An off-centre donor in a parabolic well and a perpendicular magnetic field

The confinement has ω_z = 2, and B = 0.2 lies along z. In effective atomic units and without spin, H = ½(p + A)² + 2(z − 2)² − 1/r, with A = (−0.1y, 0.1x, 0). Enclose E, the lowest level with L_z = m = 0, in the 3D continuum.

Bounds, including intermediate ones, are rounded outwards (lower ones down, upper ones up). Gaps and percentages come from the printed numbers.

In this sector H = H₀ − 1/r with H₀ = ½p² + 0.005ρ² + 2z² − 8z + 8, where ρ² = x² + y². Its transverse frequency is 0.1. Its spectrum in the sector starts at E₀ = 0.1 + 0.5·2 = 1.1.

Dropping the harmonic terms leaves the Coulomb level n = 1, so E ≥ −1/2. By the diamagnetic inequality, 0.35(p + A)² − 1/r ≥ −0.5/0.7. The rest of H is at least 0.5777, so E ≥ −0.1366. Giving 0.35p² to the attraction puts its level n = 1 at −0.5/0.7. Then H₀ − 0.35p² starts at 1.1·√0.3 ≥ 0.6024. Together, E ≥ −0.1119. From above, the trial function e^(−λr) with nℓ = 1s has ⟨H⟩ = 0.5λ² − λ + 8 + 2.01/λ², and λ = 1.8 gives E ≤ 8.4404.

To prove E ≥ ε, show that H − ε has no negative eigenvalue. For a share t of the kinetic energy, write H − ε = [t(p² + λ²)/2 − 1/r] + W. The bracket is diagonal in the Sturmians, which are Coulomb functions with the common exponent λ and ⟨1/r⟩ = 1. Its entries are tλn − 1, with n = radial nodes + ℓ + 1, so only the first few are negative. If W ≥ 0, then W ≥ WP(PWP)⁻¹PW for any projector P (Aronszajn), and with P on a few Sturmians that leaves a finite matrix. For one function φ, with w = ⟨s, Wφ⟩ on each Sturmian s, the determinant changes sign, so that one negative eigenvalue is lifted, if ⟨φ, Wφ⟩ + Σw²/(tλn − 1) < 0. Sturmians left out of a table have w = 0.

Take t = 0.38, λ = 1.8 and ε = 0.25. Then H₀ − 0.19p² starts at 1.1·√0.62 ≥ 0.86614. That is at least ε + tλ²/2 = 0.8656, so W ≥ 0. For the single Sturmian φ with nℓ = 1s,
  Wφ = [1.116/r + 6.13 + 0.005ρ² + 2z² − 8z]φ.
The table has each operator's element between s and φ at λ = 1. By scaling, w is their sum with the weights 6.13/1.8 ≈ 3.4056, 0.005/1.8³ ≈ 8.5734e-4, 2/1.8³ ≈ 0.34294 and −8/1.8² ≈ −2.4691, plus 1.116 for s = φ.
s (nℓ) | overlap | ρ² | z² | z | w | tλn − 1 | w²/(tλn − 1)
1s | 1 | 2 | 1 | 0 | 4.866 | −0.316 | −74.93
2s | −√2/2 | −3√2 | −3√2/2 | 0 | −3.139 | 0.368 | 26.78
2p | 0 | 0 | 0 | √2 | −3.492 | 0.368 | 33.14
3s | 0 | 2√3 | √3 | 0 | 0.5970 | 1.052 | 0.3388
3p | 0 | 0 | 0 | −√2/2 | 1.746 | 1.052 | 2.898
3d | 0 | −√6 | √6 | 0 | 0.8379 | 1.052 | 0.6674
4s | 0 | −1 | −1/2 | 0 | −0.1723 | 1.736 | 0.017
4d | 0 | 1 | −1 | 0 | −0.3421 | 1.736 | 0.06741
The last column and ⟨φ, Wφ⟩ = 4.866 add up to −6.2 < 0. That lifts the bracket's only negative entry, so E ≥ 0.25.

Now P takes all Sturmians with n ≤ N. The upper bound is Rayleigh–Ritz's in the same shells, with its own λ, and both are checked in interval arithmetic.
N | functions | λ | t | lower | upper | gap/binding | seconds, given λ
1 | 1 | 1.7 | 0.41 | 0.25 | 8.5 | 24 | 0.01
2 | 3 | 2.1 | 0.21 | 0.51 | 3.0 | 7.1 | 0.01
3 | 6 | 2 | 0.165 | 0.675 | 1.47 | 2.3 | 0.01
5 | 15 | 2 | 0.15 | 0.714 | 1.04 | 0.93 | 0.01
7 | 28 | 1.5 | 0.218 | 0.725 | 0.844 | 0.34 | 0.02
10 | 55 | 2 | 0.141 | 0.737 | 0.771 | 0.097 | 0.02
14 | 105 | 3 | 0.0697 | 0.7467 | 0.7537 | 0.020 | 0.04
20 | 210 | 4 | 0.04097 | 0.74943 | 0.74988 | 0.0013 | 0.2
28 | 406 | 4 | 0.04094 | 0.749665 | 0.7496786 | 3.9e-5 | 1
36 | 666 | 5 | 0.02683 | 0.7496741 | 0.7496757 | 4.6e-6 | 4
The binding energy obeys 0.3503243 ≤ E₀ − E ≤ 0.3503259, and relative gaps use its lower end. The earlier lower bounds fall short of the best upper one by 357% (free atom), 253% (diamagnetic inequality), 246% (shared kinetic energy) and 143% (one-function projection).

Keeping only the lowest angular momenta, at N = 20 and the same λ, with t searched afresh:
max ℓ | its weight in ψ at N = 36 (uncertified) | lower | upper
0 | 0.3170 | −0.02 | 8.4
1 | 0.4270 | 0.37 | 2.6
2 | 0.1231 | 0.55 | 1.11
3 | 0.0514 | 0.654 | 0.92
4 | 0.0458 | 0.714 | 0.87

The best Ritz function's moments (uncertified), with the first trial's in brackets, are ⟨1/r⟩ ≈ 0.381 (1.80), ⟨ρ²⟩ ≈ 4.97 (0.617), ⟨z²⟩ ≈ 4.13 (0.309) and ⟨z⟩ ≈ 1.97 (0).

Other levels, bounded the same way:
sector | level | lower | upper | level − E ≥ | ≤
m = −1 | 1 | 0.84765 | 0.84779 | 0.09797 | 0.09812
m = −2 | 1 | 0.89895 | 0.89947 | 0.14927 | 0.14980
m = −3 | 1 | 0.9291 | 0.9306 | 0.1794 | 0.1810

Varying B:
B | E₀ | binding at least | at most
0.07 | 1.035 | 0.30956 | 0.30972
0.14 | 1.07 | 0.33371 | 0.33376
0.2 | 1.1 | 0.35032 | 0.35033
0.28 | 1.14 | 0.36827 | 0.36829